Branching on symmetry in a 2-RDM bound: 8 electrons in 6 orbitals of isodiazene

Isodiazene (H₂N₂, SMILES [NH2+]=[N-], with its heavy atoms numbered from the left). It lies in the yz plane. Bond lengths in Å: N1–N2 1.19; N1–H4 1.06. We keep 8 electrons in 6 localized RHF/cc-pVDZ orbitals, and freeze the other 8. Filled in the mean field: 1 = σ(N1–H4), 2 = sp(N2), 3 = πx(N1–N2), 4 = py(N2). Empty: 5 = πx*(N1–N2), 6 = σ*(N1–H4).

H = Σ h_pq E_pq + ½ Σ (pq|rs)(E_pq E_rs − δ_qr E_ps), where E_pq = a_p†a_q + b_p†b_q, and a and b annihilate up and down electrons. Our bounds are for this finite model, defined by these rounded integrals, with h_pq = h_qp, (pq|rs) = (qp|rs) = (rs|pq) and all others zero. Repulsion integrals under 4 were replaced by their mean field. All energies are in millihartree.
h11 = −3759, h22 = −3864, h33 = −3702, h44 = −3661, h55 = −3607, h66 = −2718, h12 = 49, h14 = −179, h16 = −471, h24 = −20, h26 = −30, h35 = 137, h46 = 105
(11|11) = 769, (11|22) = 269, (11|33) = 497, (11|44) = 324, (11|55) = 391, (11|66) = 664, (22|22) = 752, (22|33) = 393, (22|44) = 614, (22|55) = 596, (22|66) = 275, (33|33) = 574, (33|44) = 434, (33|55) = 511, (33|66) = 458, (44|44) = 644, (44|55) = 565, (44|66) = 324, (55|55) = 630, (55|66) = 375, (66|66) = 638
(13|13) = 35, (14|14) = 8, (15|15) = 17, (16|16) = 165, (23|23) = 21, (24|24) = 97, (25|25) = 92, (26|26) = 8, (34|34) = 11, (35|35) = 134, (36|36) = 17, (45|45) = 25, (46|46) = 23, (56|56) = 11
(11|12) = −6, (11|14) = −13, (11|16) = 66, (11|24) = 10, (11|26) = −14, (11|35) = 124, (11|46) = 51, (22|14) = 18, (22|16) = 40, (22|26) = 23, (22|35) = −140, (22|46) = −73, (33|12) = −8, (33|14) = 20, (33|16) = 120, (33|35) = 69, (44|12) = −5, (44|14) = 25, (44|16) = 49, (44|26) = 14, (44|35) = −102, (44|46) = −62, (55|12) = −6, (55|14) = 21, (55|16) = 86, (55|26) = 13, (55|35) = −71, (55|46) = −42, (66|12) = −4, (66|14) = −13, (66|16) = 23, (66|24) = 6, (66|26) = −10, (66|35) = 100, (66|46) = 50
(12|16) = −6, (13|15) = 24, (13|25) = −6, (13|36) = 20, (13|56) = 16, (14|16) = 23, (14|46) = −5, (15|25) = −7, (15|36) = 14, (15|56) = 11, (16|35) = 47, (16|46) = −11, (23|25) = −42, (24|26) = −23, (26|35) = −8, (26|46) = −5, (34|45) = −14, (34|56) = 4, (35|46) = 36, (36|56) = 12, (45|56) = −5

We want a narrow window on the energy E of the lowest singlet. Does symmetry help more than further positivity conditions? The variational 2-RDM (two-electron reduced density matrix) lower bound, or bootstrap, is a semidefinite program. Its unknowns are the one- and two-body moments (expectation values), and it minimizes ⟨H⟩ under conditions that the true state meets. The moments that it finds, the minimizer, need not be those of any state. They can be taken real, and averaged over spin rotations and the changes of orbitals' signs that leave H unchanged. We start with the sum rules ⟨N⟩ = 8, ⟨E_pq N⟩ = 8⟨E_pq⟩ and ⟨S²⟩ = 0, and with ⟨O†O⟩ ≥ 0 for every O that removes two electrons (the P condition), adds two (Q) or moves one (G). Our plan from the start is to branch on a symmetry. In the first step we compare that with some cheap conditions, and then we set a target for the gap. At each later step we try further conditions, going on to larger ones, up to a limit, if none gains much. We shortlist them by their results, and from that list keep the cheapest that meets the target, or else the cheapest that gains at least two thirds as much as the best.

For orbital 1, say, n1 = E11, m1 = 2 − n1, S1 is its spin, and z1, s1 and d1 project on zero, single and double occupation. A configuration lists the number of electrons in each orbital. The upper bound comes from a trial state, here the lowest singlet eigenvector, at −17503.640. Its main configurations, with their weights rounded down, are 222200 95.6%, 220220 1.5%, 022202 0.77%, 202220 0.56%, 221111 0.51%, 221210 0.24%. Numbers are computed in floating point unless they are called proved. Proved bounds are rounded outwards. Unproved energies and gains can be off by 1 in their last digit, as we round them so that they add up. Working uses the printed numbers, an expectation value given without working uses the unrounded moments, and a 0 may be a small number rounded.

Step 1. P, Q and G give −17507.216, which leaves a gap of 3.576. We show a few of the moments, rounded, in units of 10⁻⁴. We mostly pick ones that differ a lot from the trial state's, or that a test below depends on.
moment | meaning | trial state | minimizer
m4 | holes in py(N2) | 111 | 205
z1 | σ(N1–H4) empty | 80 | 89
m1n5 | holes in σ(N1–H4) times electrons in πx*(N1–N2) | 35 | 235
m1n6 | holes in σ(N1–H4) times electrons in σ*(N1–H4) | 353 | 412
n5n6 | electrons in πx*(N1–N2) times electrons in σ*(N1–H4) | 88 | 417
E53 | an electron from πx(N1–N2) to πx*(N1–N2) | −634 | −647
E53E64 | electrons from πx(N1–N2) to πx*(N1–N2) and from py(N2) to σ*(N1–H4) | −1390 | −1725
Against the trial state, the minimizer changes the terms of H that move no electrons by +5.33. Among the others, it saves most on moving two electrons from πx(N1–N2) and py(N2) to πx*(N1–N2) and σ*(N1–H4) (−2.41), then an electron from πx(N1–N2) to πx*(N1–N2) (−2.07), then two electrons from σ(N1–H4) and πx(N1–N2) to πx*(N1–N2) and σ*(N1–H4) (−1.65).
With K = n5 + n6 electrons excited, ⟨K(K − 1)⟩/⟨K⟩ would be 1 for double excitations alone. It is 0.98 in the trial state and 1.50 in the minimizer, whose excitations come in larger bunches.

To find the numbered tests, we scan thousands of simple inequalities at the minimizer, and pick a few that it breaks, favouring short ones with a large estimated gain.

(1) X = n6 − m1, the electrons in σ(N1–H4) and σ*(N1–H4) less 2, takes integer values, so X² ≥ X.
⟨X⟩ = ⟨n6 − m1⟩ = 322 − 211 = 111
⟨X²⟩ = ⟨m1 + n6 + 2 z1 + 2 d6 − 2 m1n6⟩ = 211 + 322 + 2(89) + 2(103) − 2(412) = 93
⟨½X(X − 1)⟩ = ½(93) − ½(111) = −9, which is impossible. The trial state gives 6.4. Mixing in 9/15.4 ≈ 58% of the trial state would repair it, so alone it can close at most that much of the gap.

Erdahl's T1 condition is ⟨O†O + OO†⟩ ≥ 0 for any sum O of products of three annihilators. The three-body terms cancel. T2 is like T1, but for products of a creator followed by two annihilators. Three sets in braces give the orbitals for each of O's three factors. Doublet or quartet limits O to that spin. We can ask that a few orbitals have a positive reduced density matrix, with only the electron numbers and spins that the other orbitals can complete. Its higher moments are new unknowns, shared with any other condition on those orbitals.
A condition's cost is its number of Lagrange multipliers: one for an equation or inequality, and r(r + 1)/2 for each spin block with r rows, which makes 2034 for P, Q and G. Its least eigenvalue is that of its matrix at the current minimizer, in the moments' units, with a row for each distinct product of operators. Its gain is the rise in the bound when we add it and solve again. A density matrix has a row for each allowed state. Higher moments are chosen to make the least eigenvalue as large as possible, even where kept conditions share them.
To search for good orbitals for a type of condition, we estimate the gains of many choices, solve with up to three of the most promising, and list the best. Other candidates may just take the orbitals of a numbered test. In all we solve with 11 conditions, and list 6.
condition | cost | least eigenvalue | gain
(1) alone | 1 | – | 0.054
density matrix of {1,6} | 15 | −1.1 | 0.054
density matrix of {3,5,6} | 91 | −4.2 | 0.345
doublet T2 on {3,5}†{1,6}{4,6} | 105 | −30 | 0.558
T1 on {1}{5,6}{1,3,4,5,6} | 120 | −35 | 0.559
T2 on {3,5}†{1,6}{4,6} | 126 | −33 | 0.559

Now consider symmetry. Every term of H changes the number of electrons in {3,5} by an even amount, so an eigenstate can be taken to have a definite parity there, which is that of the number of singly occupied orbitals.
{3,5} is even in the trial state, which requires s3 − s5 = 0. The minimizer has ⟨s3 − s5⟩ = 129 − 206 = −77, which shows that it mixes in the other parity.

We can add the density matrix of such a set with both parities, or branch: solve once with only its even states and once with only its odd ones, and take the lower of the two bounds.
orbitals | both parities | even | odd | gain
{3,5} | −17507.216 | −17506.725 | −17369.219 | 0.491
As planned, we branch on {3,5}, which gains less than the best of the conditions above, even though we put a low cap on their cost. Adding all of T1 instead would gain 1.644 at a cost of 2695. The odd branch is already above the trial state, so only the even one needs more work, and its gap is 3.085. We set a target of 0.5. From now on, a density matrix keeps only the states that can occur in that branch.

Step 2.
moment | meaning | trial state | minimizer
m1m4 | holes in σ(N1–H4) times holes in py(N2) | 8 | 102
m1n5 | holes in σ(N1–H4) times electrons in πx*(N1–N2) | 35 | 203
n5n6 | electrons in πx*(N1–N2) times electrons in σ*(N1–H4) | 88 | 312
S1·S5 | spin correlation of σ(N1–H4) and πx*(N1–N2) | 5 | 16
E53E64 | electrons from πx(N1–N2) to πx*(N1–N2) and from py(N2) to σ*(N1–H4) | −1390 | −1749
⟨K(K − 1)⟩/⟨K⟩ is 1.39, against 0.98 in the trial state.

The negative eigenvalues of the whole T1 matrix, over spin orbitals, add up to −240 in those units, with most weight on products of the orbitals 136 (20%), 156 (18%), 166 (8%) and 466 (7%). Those of T2 add up to −2855, led by 5†16 (4%), 4†16 (4%), 1†46 (4%) and 1†16 (3%).

(2) The spin of πx*(N1–N2) can couple to σ(N1–H4) only while that holds one electron, and S1·S5 is −¾ in a singlet and ¼ in a triplet. So S1·S5 ≤ ¼ s1.
⟨¼ s1 − S1·S5⟩ = ¼(31) − 16 = −8.25, which is impossible. The trial state gives 2.4.

(3) An odd number of electrons in σ(N1–H4), py(N2) and σ*(N1–H4) leaves a net spin. With Y = m1 − m4 − n6 + 1 and T = S1 + S4 + S6, Y + 2Tz is odd, so its square is at least 1, and averaging over rotations gives 3Y² + 4T² ≥ 3.
⟨Y²⟩ = ⟨1 + 3 m1 − m4 − n6 + 2 z1 + 2 z4 + 2 d6 − 2 m1m4 − 2 m1n6 + 2 m4n6⟩ = 10000 + 3(208) − 191 − 323 + 2(89) + 2(24) + 2(104) − 2(102) − 2(404) + 2(198) = 9928
⟨T²⟩ = ⟨¾ s1 + ¾ s4 + ¾ s6 + 2 S1·S4 + 2 S1·S6 + 2 S4·S6⟩ = ¾(31) + ¾(142) + ¾(116) + 2(−13) + 2(−8) + 2(−85) = 4.75
⟨3Y² + 4T² − 3⟩ = 3(9928) + 4(4.75) − 30000 = −197, which is impossible. The trial state gives 159. So alone it can close at most 197/356 ≈ 55% of the gap.

T2′ extends T2 by letting each of its two squares add its own single annihilators, on any of the same orbitals, to O. Braces limit O to some orbitals.
We solve with 14 conditions, and list 9.
condition | cost | least eigenvalue | gain
(3) alone | 1 | – | 0.041
density matrix of {1,5} | 15 | −4.1 | 0.042
(2) for every choice of orbitals | 30 | – | 0.042
quartet T2 on {1,4,6} | 45 | −15 | 0.244
(3) for every choice of orbitals | 60 | – | 0.044
T2′ on {4,6}†{6}{1,4} | 115 | −12 | 0.143
T2 on {3,5}†{1,6}{4,6} | 126 | −11 | 0.164
T1 on {1,3,5,6} | 220 | −15 | 0.232
quartet T2 on {1,3,4,6}†{1,5,6}{3,5,6} | 300 | −21 | 0.890
We keep quartet T2 on {1,3,4,6}†{1,5,6}{3,5,6}, and the gap falls to 2.195.

Step 3.
moment | meaning | trial state | minimizer
m4 | holes in py(N2) | 111 | 165
m1n5 | holes in σ(N1–H4) times electrons in πx*(N1–N2) | 35 | 182
n5n6 | electrons in πx*(N1–N2) times electrons in σ*(N1–H4) | 88 | 299
E53 | an electron from πx(N1–N2) to πx*(N1–N2) | −634 | −645
E53E64 | electrons from πx(N1–N2) to πx*(N1–N2) and from py(N2) to σ*(N1–H4) | −1390 | −1664
⟨K(K − 1)⟩/⟨K⟩ is 1.36, against 0.98 in the trial state.

The negative eigenvalues of T1 add up to −208, led by 466 (15%), 355 (14%), 136 (12%) and 455 (12%). Those of T2 add up to −2238, led by 5†16 (6%), 1†46 (5%), 3†45 (3%) and 1†16 (3%).

We solve with 12 conditions, and list 6.
condition | cost | least eigenvalue | gain
quartet T2 on {1,4,6} | 45 | −5.9 | 0.033
T2′ on {1,5}†{1}{5,6} | 115 | −1.7 | 0.000
density matrices of {1,2,4}, {1,2,6} and {3,4,5} | 215 | −3.9 | 0.496
T1 on {1,4,5,6} | 220 | −10 | 0.170
quartet T2 on {1,3,4,5} | 300 | −13 | 0.211
T2 on {1,3,5,6}†{1}{4,5,6} | 378 | −13 | 0.184
We keep the density matrices of {1,2,4}, {1,2,6} and {3,4,5}, and the gap falls to 1.699.

Step 4.
moment | meaning | trial state | minimizer
m1m4 | holes in σ(N1–H4) times holes in py(N2) | 8 | 74
m1n5 | holes in σ(N1–H4) times electrons in πx*(N1–N2) | 35 | 114
n5n6 | electrons in πx*(N1–N2) times electrons in σ*(N1–H4) | 88 | 206
E53 | an electron from πx(N1–N2) to πx*(N1–N2) | −634 | −645
E53E64 | electrons from πx(N1–N2) to πx*(N1–N2) and from py(N2) to σ*(N1–H4) | −1390 | −1556
Against the trial state, the minimizer changes the terms of H that move no electrons by +3.65. Among the others, it saves most on moving two electrons from πx(N1–N2) and py(N2) to πx*(N1–N2) and σ*(N1–H4) (−1.20), then an electron from πx(N1–N2) to πx*(N1–N2) (−1.08), then two electrons from σ(N1–H4) and πx(N1–N2) to πx*(N1–N2) and σ*(N1–H4) (−0.76).
⟨K(K − 1)⟩/⟨K⟩ is 1.21, against 0.98 in the trial state.

The negative eigenvalues of T1 add up to −156, led by 466 (20%), 355 (17%), 166 (10%) and 136 (10%). Those of T2 add up to −1261, led by 5†16 (7%), 1†46 (7%), 3†46 (5%) and 1†15 (4%).

A triangle inequality says that the probabilities of an occupation pattern on three spin orbitals and of its opposite have a nonnegative sum.
We solve with 27 conditions, and list 12.
condition | cost | least eigenvalue | gain
T1 on {1,4,5,6} | 220 | −12 | 0.151
quartet T2 on {1,3,4,5}†{1,4,6}{3,4,6} | 300 | −7.6 | 0.181
quartet T2 on {1,4,5,6} | 300 | −16 | 0.138
T2 on {1,3,4,5}†{1}{4,5,6} | 378 | −10 | 0.054
T2′ on {1,4,6}†{1,4}{1,6} | 423 | −14 | 0.091
all triangle inequalities | 440 | 1.1 | 0.000
T2′ on {1,4,6} | 606 | −21 | 0.127
T1 on {1,3,4,5,6} | 875 | −19 | 0.318
T2 on {1,3,4,5,6}†{1}{3,4,5,6} | 1030 | −15 | 0.213
quartet T2 on {2,3,4,5,6}†{1,4,5,6}{3,4,5,6} | 1275 | −18 | 0.635
all of T1 | 2695 | −24 | 0.451
T2′ on {1,3,4,5,6}†{1,6}{1,3,4,6} | 2810 | −25 | 0.381
We keep quartet T2 on {2,3,4,5,6}†{1,4,5,6}{3,4,5,6}, and the gap falls to 1.064.

Step 5.
moment | meaning | trial state | minimizer
m1n5 | holes in σ(N1–H4) times electrons in πx*(N1–N2) | 35 | 107
m4n6 | holes in py(N2) times electrons in σ*(N1–H4) | 96 | 155
n5n6 | electrons in πx*(N1–N2) times electrons in σ*(N1–H4) | 88 | 186
E53 | an electron from πx(N1–N2) to πx*(N1–N2) | −634 | −653
E53E64 | electrons from πx(N1–N2) to πx*(N1–N2) and from py(N2) to σ*(N1–H4) | −1390 | −1544
⟨K(K − 1)⟩/⟨K⟩ is 1.17, against 0.98 in the trial state.

The negative eigenvalues of T1 add up to −36, led by 466 (50%), 166 (23%), 356 (9%) and 156 (6%). Those of T2 add up to −482, led by 1†46 (9%), 1†16 (5%), 4†16 (4%) and 3†15 (4%).

We solve with 8 conditions, and list 5.
condition | cost | least eigenvalue | gain
density matrices of {1,2,3}, {1,4,6} and {2,4,6} | 262 | −1.0 | 0.178
quartet T2 on {1,4,5,6}†{1,4,5,6}{3,4,5,6} | 820 | −6.9 | 0.146
all of T1 | 2695 | −12 | 0.188
T2′ on {1,3,4,5}†{3,5,6}{1,3,5,6} | 2785 | −6.0 | 0.320
T2′ on {1,3,4,5,6}†{1,3,6}{1,4,5,6} | 7140 | −21 | 0.355
We keep T2′ on {1,3,4,5}†{3,5,6}{1,3,5,6}, and the gap falls to 0.744.

Step 6.
moment | meaning | trial state | minimizer
m4 | holes in py(N2) | 111 | 131
n5n6 | electrons in πx*(N1–N2) times electrons in σ*(N1–H4) | 88 | 129
S4·S6 | spin correlation of py(N2) and σ*(N1–H4) | −49 | −60
E53 | an electron from πx(N1–N2) to πx*(N1–N2) | −634 | −647
E53E64 | electrons from πx(N1–N2) to πx*(N1–N2) and from py(N2) to σ*(N1–H4) | −1390 | −1502

The negative eigenvalues of T1 add up to −12, led by 466 (36%), 166 (34%), 356 (16%) and 355 (4%). Those of T2 add up to −257, led by 2†35 (4%), 3†35 (4%), 3†16 (4%) and 4†16 (3%).

condition | cost | least eigenvalue | gain
density matrices of {1,2,4,6} and {1,3,5,6} | 448 | −0.66 | 0.290
quartet T2 on {1,4,5,6}†{1,3,4,5,6}{2,3,4,5,6} | 1830 | −1.8 | 0.039
all of T1 | 2695 | −4.1 | 0.059
T2′ on {1,3,4,5,6}†{1,3,6}{1,4,5,6} | 7140 | −3.2 | 0.090
We keep the density matrices of {1,2,4,6} and {1,3,5,6}, and the gap falls to 0.454.

That meets the target. Without branching, the same additions and the density matrix of {3,5} with both parities would leave 0.474. For comparison, the even branch would leave 1.771 with all of T1 at a cost of 2695, or 0.058 with all of T2′ at a cost of 30201.

For the conditions that we kept, the Lagrange multipliers write H as a constant plus terms with nonnegative expectation values (a sum-of-squares certificate, too long to print). Rounding them and the trial state, checking in exact arithmetic and rounding the result outwards proves that the odd branch is at least −17369.220, and that −17504.095 ≤ E ≤ −17503.640.
Evaluating the certificate in the trial state shows where the remaining gap is, rounded so as to add up: 0.020 in P, 0.089 in Q, 0.159 in G, 0.002 in the density matrices of {1,2,4}, {1,2,6} and {3,4,5}, 0.023 in quartet T2 on {2,3,4,5,6}†{1,4,5,6}{3,4,5,6}, 0.064 in T2′ on {1,3,4,5}†{3,5,6}{1,3,5,6} and 0.097 in the density matrices of {1,2,4,6} and {1,3,5,6}. The other conditions have under 0.001 each.